Sturmian bounds for Be₂H₃¹⁰⁺ as a piece of the triangular lattice

Nuclei 1–5, of charges 1, 1, 1, 4, 4, are fixed in the xy plane at (0,2), (1,1), (1,3), (2,0) and (2,4), with x in units of 0.25 and y in units of 0.25√3. An electron in ℝ³, at distances r₁, …, r₅ from them, has H = −½Δ − 1/r₁ − 1/r₂ − 1/r₃ − 4/r₄ − 4/r₅ in atomic units. We enclose its ground energy E.

Bounds are rounded outwards (lower ones down, upper ones up), and the ratios Mv/v up for E's lower bound and down for its upper one. Gaps and percentages of −E come from the printed bounds.

The point group C₂v makes the sites within {2,3} and {4,5} equivalent. The table gives the distances Rᵢⱼ, the potential of the other charges Zⱼ, and ⟨H⟩ (rounded up) in each nucleus's own 1s orbital. Distances, overlaps and matrices are shown rounded, but used unrounded.
site | to 1 | to 2 | to 3 | to 4 | to 5 | Σ Zⱼ/Rᵢⱼ | 1s energy
1 | 0 | 0.5 | 0.5 | 1 | 1 | 12.0 | −8.12
2 | 0.5 | 0 | 0.866 | 0.5 | 1.32 | 14.2 | −8.28
4 | 1 | 0.5 | 1.32 | 0 | 1.73 | 6.07 | −13.9
Site 4 gives E ≤ −13.9, and merging all 11 units of charge gives E ≥ −60.5.

In the inner product of −½Δ + k²/2, k/rᵢ = Σₙ Pᵢₙ/n, where Pᵢₙ projects on the n² Sturmians of shell n about site i (hydrogen orbitals, all with exponent k). So H ≥ −k²/2 exactly when K = Σ ZᵢPᵢₙ/n is at most k (Birman–Schwinger). Past shell N, replacing 1/n by 1/(N+1) raises K and gives a lower bound on E, while replacing it by 0 gives an upper bound. As Σₙ Pᵢₙ = 1, either leaves a finite matrix.

For N = 1, K ≤ 5.5 + ½Σ ZᵢPᵢ₁, and that sum's nonzero eigenvalues are those of Mᵢⱼ = S(Rᵢⱼ)Zⱼ, with the overlap S(R) = (1+kR)e^(−kR). For a positive v, the top one lies between the least and greatest (Mv)ᵢ/vᵢ (Collatz–Wielandt). At k = 7.6, S(0.5) = 0.107, S(0.866) = 0.011, S(1) = 0.0043 and the rest are under 0.0005. Here are M, with its columns summed over equivalent sites, and a v:
M | 1 | 2,3 | 4,5 | v | Mv/v
1 | 1 | 0.215 | 0.034 | 1 | 1.250
2 | 0.107 | 1.011 | 0.431 | 1 | 1.550
4 | 0.004 | 0.108 | 4.000 | 1 | 4.113
So K ≤ 5.5 + 4.113/2 ≤ 7.6, and E ≥ −28.88.
For the upper bound, K ≥ Σ ZᵢPᵢ₁. At k = 4.2, S(0.5) = 0.380, S(0.866) = 0.122, S(1) = 0.078, S(1.32) = 0.025 and S(1.73) = 0.0057. Here are M, with its columns summed over equivalent sites, and a v:
M | 1 | 2,3 | 4,5 | v | Mv/v
1 | 1 | 0.759 | 0.624 | 0 | –
2 | 0.380 | 1.122 | 1.620 | 1 | 4.361
4 | 0.078 | 0.405 | 4.023 | 2 | 4.225
So K reaches 4.225 ≥ 4.2, and E ≤ −8.82.

More shells, with k tuned, give these bounds in interval arithmetic. Only functions invariant under C₂v are needed, as the ground state is positive.
N | functions | tail 11/(N+1) | lower | upper | gap/(−E) | time
1 | 3 | 11/2 | −28.2 | −9.0 | 134% | 30 ms
2 | 11 | 11/3 | −20.5 | −10.3 | 71% | 20 ms
3 | 27 | 11/4 | −17.5 | −11.5 | 42% | 20 ms
4 | 53 | 11/5 | −16.1 | −12.6 | 24% | 30 ms
6 | 146 | 11/7 | −15.0 | −13.6 | 9.7% | 60 ms
8 | 310 | 11/9 | −14.68 | −14.08 | 4.2% | 0.1 s
12 | 931 | 11/13 | −14.53 | −14.31 | 1.5% | 1.3 s
15 | 1732 | 11/16 | −14.49 | −14.37 | 0.84% | 4.9 s
From N = 8 to 15 the gap falls like N^−2.6. The upper bound passes site 4's −13.9 by N = 8. An uncertified Ritz calculation in 287 Gaussians gives −14.44.

A cut only misprices the weight beyond it. Here, uncertified, are the N = 15 trial state's weights ⟨Pᵢₙ⟩ in percent, the Gaussians' ⟨1/rᵢ⟩ = −∂E/∂Zᵢ, and the same derivative of the N = 2 lower bound.
site | n=1 | 2 | 3 | 4 | 5 | 6 | n>6 | ⟨1/rᵢ⟩ | at N=2
1 | 5.0 | 14.7 | 23.6 | 25.9 | 10.3 | 5.3 | 15.2 | 1.22 | 2.07
2 | 15.2 | 22.2 | 16.1 | 13.5 | 10.9 | 7.4 | 14.7 | 1.58 | 2.29
4 | 41.1 | 7.6 | 3.9 | 5.1 | 8.8 | 10.1 | 23.4 | 2.15 | 4.09
So ⟨−½Δ⟩ ≈ −14.44 + 1.22 + 2×1.58 + 8×2.15 ≈ 7.1. Cutting only some sites from 8 shells to 2 drops the lower bound from −14.68 to −18.30 for {4,5} (25% of −E), −15.45 for {2,3} (5.4%) and −15.10 for {1} (2.9%).